A lower bound worked in full for xenon tetrafluoride (XeF₄), (4e, 4o)

The model geometry is planar D4h, with these bond lengths in Å: each Xe–F 1.92. H is the Coulomb Hamiltonian of 4 electrons in the 4 natural orbitals of a ¹Ag CASSCF/def2-SVP (core potential on Xe) solution, with 29 inner orbitals (8 ag, 2 b₁g, 2 b₂g, 3 b₃g, 5 b₁u, 5 b₂u, 4 b₃u) kept full.

Orbitals (D2h labels; main atomic weights):
1 (ag): nonbonding; F 2p 95%
2 (ag): σ*(Xe–F); F 2p 75%, Xe 5s 19%
3 (b₁u): σ*(Xe–F1, Xe–F2); Xe 5p 56%, F1/F2 2p 32%
4 (b₂u): σ*(Xe–F3, Xe–F4); Xe 5p 56%, F3/F4 2p 32%

With E_pq = Σ_σ a†_pσ a_qσ, and leaving out the constant energy of the nuclei and inner orbitals, H = Σ h_pq E_pq + ½ Σ (pq|rs)(E_pq E_rs − δ_qr E_ps). The integrals below, rounded to whole millihartrees (mEh), define this finite model, whose lower bounds say nothing about the continuum. Those not related to them by permutation symmetry are zero.
h₁₁ = −1636, h₂₂ = −1460, h₃₃ = −1117, h₄₄ = −1117
(11|11) = 364, (22|22) = 351, (33|33) = 448, (44|44) = 448, (11|22) = 353, (11|33) = 351, (11|44) = 351, (22|33) = 354, (22|44) = 354, (33|44) = 317
(12|12) = 125, (13|13) = 76, (14|14) = 76, (23|23) = 94, (24|24) = 94, (34|34) = 11
(12|33) = 85, (12|44) = −85, (13|23) = 78, (14|24) = −78

Enclose its lowest singlet energy E by a trial state and a certificate short enough to check.

Energy bounds are rounded outwards (lower ones down, upper ones up), and floors on eigenvalues and the certificate's constant are rounded down. Gaps come from the printed energies.

The determinant Φ with occupations |2200⟩ has E₀ = 2h₁₁ + 2h₂₂ + (11|11) + (22|22) + 4(11|22) − 2(12|12) = −4315. These orthogonal functions have its spin:
E₃₁E₃₂Φ, with squared norm 2 and coupling to Φ 2(13|23) = 156
E₃₂²Φ/2, with coupling to Φ (23|23) = 94, lies −2h₂₂ + 2h₃₃ − (22|22) + (33|33) − 4(11|22) + 4(11|33) + 2(12|12) − 2(13|13) = 873 above it
E₄₁E₄₂Φ, with squared norm 2 and coupling to Φ 2(14|24) = −156
E₄₂²Φ/2, with coupling to Φ (24|24) = 94
E₃₁²Φ/2, with coupling to Φ (13|13) = 76
On Φ and these, H − E₀ has the lower triangle [0; 156, 2302; 94, −184, 873; −156, 22, 0, 2302; 94, 0, 11, 184, 873; 76, −184, 125, 0, 0, 1188]. The coefficients 1, −0.08, −0.11, 0.07, −0.12, −0.06 give E ≤ −4315 − 52.1381/1.0527 ≤ −4364.52. Full CI, which is numerically exact, gives E ≤ −4370.270, so the correlation energy E₀ − E is 55.270 mEh.

On 4 electrons, H is a sum over pairs of K = (h + h′)/3 + v, where h and h′ act on the pair's two electrons and v is their repulsion. A singlet has on average 3 singlet and 3 triplet pairs. Each costs at least K's lowest eigenvalue for its spin (the D condition). The normalized pair 11 has 2×(−1636)/3 + 364 = −726.7, and 12 has (−1636 − 1460)/3 + 353 ± 125. Here are K's blocks, as rounded lower triangles, each with a floor on its eigenvalues that was proved by exact elimination.
Singlet 11, 12, 22, 33, 44: [−726.7; 0, −554.0; 125.0, 0, −622.3; 76.0, 110.3, 94.0, −296.7; 76.0, −110.3, 94.0, 11.0, −296.7] ≥ −810.6
Singlet 13, 23: [−490.7; 163.0, −411.0] ≥ −618.7
Singlet 14, 24: [−490.7; −163.0, −411.0] ≥ −618.7
Singlet 34: at least −416.7
Triplet 12: −804.0
Triplet 13, 23: [−642.7; 7.0, −599.0] ≥ −643.8
Triplet 14, 24: [−642.7; −7.0, −599.0] ≥ −643.8
Triplet 34: at least −438.7
So E ≥ −3×810.6 − 3×804.0 = −4843.8, a gap of 857% of the correlation energy.

Holes give the Q condition. The full shell has the Fock elements F₁₁ = −1636 + 364 + 2×353 − 125 + 2×351 − 76 + 2×351 − 76 = 561, F₂₂ = −1460 + 351 + 2×353 − 125 + 2×354 − 94 + 2×354 − 94 = 700, F₃₃ = −1117 + 448 + 2×351 − 76 + 2×354 − 94 + 2×317 − 11 = 1194 and F₄₄ = −1117 + 448 + 2×351 − 76 + 2×354 − 94 + 2×317 − 11 = 1194, and the energy tr(h + F) = −1681. Its 4 holes have −F for h and the same repulsion, and form 3 singlet and 3 triplet pairs.
Singlet 11, 12, 22, 33, 44: [−10.0; 0, 57.7; 125.0, 0, −115.7; 76.0, 110.3, 94.0, −348.0; 76.0, −110.3, 94.0, 11.0, −348.0] ≥ −411.0
Singlet 13, 23: [−158.0; 163.0, −183.3] ≥ −334.2
Singlet 14, 24: [−158.0; −163.0, −183.3] ≥ −334.2
Singlet 34: −468.0
Triplet 12: at least −192.4
Triplet 13, 23: [−310.0; 7.0, −371.3] ≥ −372.2
Triplet 14, 24: [−310.0; −7.0, −371.3] ≥ −372.2
Triplet 34: −490.0
So E ≥ −1681 − 3×468.0 − 3×490.0 = −4555.0, a gap of 334%.

Subtracting squares first does better. Let γ_pq = ⟨E_pq⟩ and Γ_pq,rs = Σ_στ ⟨a†_pσ a†_qτ a_sτ a_rσ⟩ = Γ_qp,sr = Γ_rs,pq in a real state, so that ⟨H⟩ = Σ h_pq γ_pq + ½ Σ (pr|qs) Γ_pq,rs. ‖B‖² is ⟨B†B⟩ summed over any spin components, P†_pq = a†_p↑a†_q↓ + a†_q↑a†_p↓ (one term if p = q), T†_pq creates a normalized triplet pair, and σ_pq = a†_p σ a_q with Pauli's matrices.
s₁ = ‖P†₁₂ + 0.97P†₂₂ + 0.92P†₁₁ + 0.34P†₃₃‖² = 3.9029 − 1.8464γ₁₁ − 1.9409γ₂₂ − 0.1156γ₃₃ − 3.78γ₁₂ + 0.4232Γ₁₁,₁₁ + Γ₁₂,₁₂ + Γ₁₂,₂₁ + 0.47045Γ₂₂,₂₂ + 0.0578Γ₃₃,₃₃ + 1.84Γ₁₁,₁₂ + 0.8924Γ₁₁,₂₂ + 0.3128Γ₁₁,₃₃ + 1.94Γ₁₂,₂₂ + 0.68Γ₁₂,₃₃ + 0.3298Γ₂₂,₃₃
s₂ = ‖P†₁₃ + 0.73P†₂₃‖² = 3.0658 − γ₁₁ − 0.5329γ₂₂ − 1.5329γ₃₃ − 1.46γ₁₂ + Γ₁₃,₁₃ + Γ₁₃,₃₁ + 0.5329Γ₂₃,₂₃ + 0.5329Γ₂₃,₃₂ + 1.46Γ₁₃,₂₃ + 1.46Γ₁₃,₃₂
s₃ = ‖E₁₄ − 0.96E₂₄ − 0.18E₄₂ + 0.15E₄₁‖² = 0.0225γ₁₁ + 0.0324γ₂₂ + 1.9216γ₄₄ − 0.054γ₁₂ + 1.0225Γ₁₄,₄₁ + 0.954Γ₂₄,₄₂ + 0.3Γ₁₁,₄₄ − 0.648Γ₁₂,₄₄ − 1.974Γ₁₄,₄₂ + 0.3456Γ₂₂,₄₄
s₄ = ‖T†₁₄ − 0.42T†₂₄‖² = 3.5292 − 1.5γ₁₁ − 0.2646γ₂₂ − 1.7646γ₄₄ + 1.26γ₁₂ + 0.5Γ₁₄,₁₄ − 0.5Γ₁₄,₄₁ + 0.0882Γ₂₄,₂₄ − 0.0882Γ₂₄,₄₂ − 0.42Γ₁₄,₂₄ + 0.42Γ₁₄,₄₂
s₅ = ‖P†₂₂ + 0.94P†₁₁ − 0.92P†₁₂ + 0.32P†₄₄‖² = 3.6788 − 1.73γ₁₁ − 1.8464γ₂₂ − 0.1024γ₄₄ + 3.5696γ₁₂ + 0.4418Γ₁₁,₁₁ + 0.8464Γ₁₂,₁₂ + 0.8464Γ₁₂,₂₁ + 0.5Γ₂₂,₂₂ + 0.0512Γ₄₄,₄₄ − 1.7296Γ₁₁,₁₂ + 0.94Γ₁₁,₂₂ + 0.3008Γ₁₁,₄₄ − 1.84Γ₁₂,₂₂ − 0.5888Γ₁₂,₄₄ + 0.32Γ₂₂,₄₄
s₆ = ‖σ₃₃‖² = 3γ₃₃ − 3Γ₃₃,₃₃
s₇ = ‖E₂₄ + 0.97E₁₄ + 0.04E₄₂‖² = 0.0016γ₂₂ + 1.9409γ₄₄ + 0.9409Γ₁₄,₄₁ + 1.0016Γ₂₄,₄₂ + 0.0776Γ₁₂,₄₄ + 1.94Γ₁₄,₄₂ + 0.08Γ₂₂,₄₄
s₈ = ‖P†₁₁ − 0.9P†₂₂ + 0.03P†₁₂ − 0.03P†₄₄‖² = 1.8127 − 1.0009γ₁₁ − 0.8109γ₂₂ − 0.0009γ₄₄ − 0.006γ₁₂ + 0.5Γ₁₁,₁₁ + 0.0009Γ₁₂,₁₂ + 0.0009Γ₁₂,₂₁ + 0.405Γ₂₂,₂₂ + 0.00045Γ₄₄,₄₄ + 0.06Γ₁₁,₁₂ − 0.9Γ₁₁,₂₂ − 0.03Γ₁₁,₄₄ − 0.054Γ₁₂,₂₂ − 0.0018Γ₁₂,₄₄ + 0.027Γ₂₂,₄₄
s₉ = ‖P†₁₁ − 0.84P†₂₂ − 0.1P†₁₂ − 0.02P†₃₃‖² = 1.726 − 1.01γ₁₁ − 0.7156γ₂₂ − 0.0004γ₃₃ + 0.032γ₁₂ + 0.5Γ₁₁,₁₁ + 0.01Γ₁₂,₁₂ + 0.01Γ₁₂,₂₁ + 0.3528Γ₂₂,₂₂ + 0.0002Γ₃₃,₃₃ − 0.2Γ₁₁,₁₂ − 0.84Γ₁₁,₂₂ − 0.02Γ₁₁,₃₃ + 0.168Γ₁₂,₂₂ + 0.004Γ₁₂,₃₃ + 0.0168Γ₂₂,₃₃

In ⟨H⟩ − 63s₁ − 75.3s₂ − 139s₃ − 86.3s₄ − 76s₅ − 89.4s₆ − 11.1s₇ − 8s₈ − 3s₉, these coefficients change:
constant: −3.9029×63 − 3.0658×75.3 − 3.5292×86.3 − 3.6788×76 − 1.8127×8 − 1.726×3 ≥ −1080.58
γ₁₁: −1636 + 1.8464×63 + 75.3 − 0.0225×139 + 1.5×86.3 + 1.73×76 + 1.0009×8 + 1.01×3 ≈ −1175.54
γ₂₂: −1460 + 1.9409×63 + 0.5329×75.3 − 0.0324×139 + 0.2646×86.3 + 1.8464×76 − 0.0016×11.1 + 0.8109×8 + 0.7156×3 ≈ −1130.32
γ₃₃: −1117 + 0.1156×63 + 1.5329×75.3 − 3×89.4 + 0.0004×3 ≈ −1262.49
γ₄₄: −1117 − 1.9216×139 + 1.7646×86.3 + 0.1024×76 − 1.9409×11.1 + 0.0009×8 ≈ −1245.57
γ₁₂: 3.78×63 + 1.46×75.3 + 0.054×139 − 1.26×86.3 − 3.5696×76 + 0.006×8 − 0.032×3 ≈ −24.49
Γ₁₁,₁₁: 182 − 0.4232×63 − 0.4418×76 − 0.5×8 − 0.5×3 ≈ 116.26
Γ₁₂,₁₂: 353 − 63 − 0.8464×76 − 0.0009×8 − 0.01×3 ≈ 225.64
Γ₁₂,₂₁: 125 − 63 − 0.8464×76 − 0.0009×8 − 0.01×3 ≈ −2.36
Γ₁₃,₁₃: 351 − 75.3 = 275.7
Γ₁₃,₃₁: 76 − 75.3 = 0.7
Γ₁₄,₁₄: 351 − 0.5×86.3 = 307.85
Γ₁₄,₄₁: 76 − 1.0225×139 + 0.5×86.3 − 0.9409×11.1 ≈ −33.42
Γ₂₂,₂₂: 175.5 − 0.47045×63 − 0.5×76 − 0.405×8 − 0.3528×3 ≈ 103.56
Γ₂₃,₂₃: 354 − 0.5329×75.3 ≈ 313.87
Γ₂₃,₃₂: 94 − 0.5329×75.3 ≈ 53.87
Γ₂₄,₂₄: 354 − 0.0882×86.3 ≈ 346.39
Γ₂₄,₄₂: 94 − 0.954×139 + 0.0882×86.3 − 1.0016×11.1 ≈ −42.11
Γ₃₃,₃₃: 224 − 0.0578×63 + 3×89.4 − 0.0002×3 ≈ 488.56
Γ₄₄,₄₄: 224 − 0.0512×76 − 0.00045×8 ≈ 220.11
Γ₁₁,₁₂: −1.84×63 + 1.7296×76 − 0.06×8 + 0.2×3 ≈ 15.65
Γ₁₁,₂₂: 125 − 0.8924×63 − 0.94×76 + 0.9×8 + 0.84×3 ≈ 7.06
Γ₁₁,₃₃: 76 − 0.3128×63 + 0.02×3 ≈ 56.35
Γ₁₁,₄₄: 76 − 0.3×139 − 0.3008×76 + 0.03×8 ≈ 11.68
Γ₁₂,₂₂: −1.94×63 + 1.84×76 + 0.054×8 − 0.168×3 ≈ 17.55
Γ₁₂,₃₃: 156 − 0.68×63 − 0.004×3 ≈ 113.15
Γ₁₂,₄₄: −156 + 0.648×139 + 0.5888×76 − 0.0776×11.1 + 0.0018×8 ≈ −22.03
Γ₁₃,₂₃: 170 − 1.46×75.3 ≈ 60.06
Γ₁₃,₃₂: 156 − 1.46×75.3 ≈ 46.06
Γ₁₄,₂₄: −170 + 0.42×86.3 ≈ −133.75
Γ₁₄,₄₂: −156 + 1.974×139 − 0.42×86.3 − 1.94×11.1 ≈ 60.61
Γ₂₂,₃₃: 94 − 0.3298×63 − 0.0168×3 ≈ 73.17
Γ₂₂,₄₄: 94 − 0.3456×139 − 0.32×76 − 0.08×11.1 − 0.027×8 ≈ 20.54
Sharing each, unrounded, among its equal moments gives new integrals, and a new K.
Singlet 11, 12, 22, 33, 44: [−551.17; 5.29, −545.35; 7.06, 6.64, −546.42; 56.35, 80.01, 73.17, 135.46; 11.68, −15.57, 20.54, 11.00, −390.17] ≥ −556.60
Singlet 13, 23: [−536.28; 48.98, −429.86] ≥ −555.40
Singlet 14, 24: [−532.61; −40.66, −487.69] ≥ −556.61
Singlet 34: at least −508.03
Triplet 12: at least −540.62
Triplet 13, 23: [−537.68; 2.92, −537.60] ≥ −540.57
Triplet 14, 24: [−465.76; −101.26, −403.46] ≥ −540.56
Triplet 34: at least −530.03
So E ≥ −1080.58 − 3×556.61 − 3×540.62 = −4372.27, a gap of 3.6%, and with the short trial state −4372.27 ≤ E ≤ −4364.52.

What each square buys, with the weights optimized afresh each time:
square | E ≥ with those up to it | E ≥ with all but it
s₁ | −4585 | −4435.3
s₂ | −4492.1 | −4445.9
s₃ | −4456.7 | −4389.5
s₄ | −4435.0 | −4443.6
s₅ | −4395.9 | −4433.7
s₆ | −4374.5 | −4384.7
s₇ | −4374.0 | −4373.0
s₈ | −4373.4 | −4373.6
s₉ | −4371.7 | −4373.4

A semidefinite program over all squares of aa, a†a† and a†a (DQG) certifies −4370.296 (a gap of 0.047%, in 0.04 s). Adding T1 and T2′, the sums of two squares of cubic operators whose three-electron terms cancel, gives −4370.271 (exact but for rounding).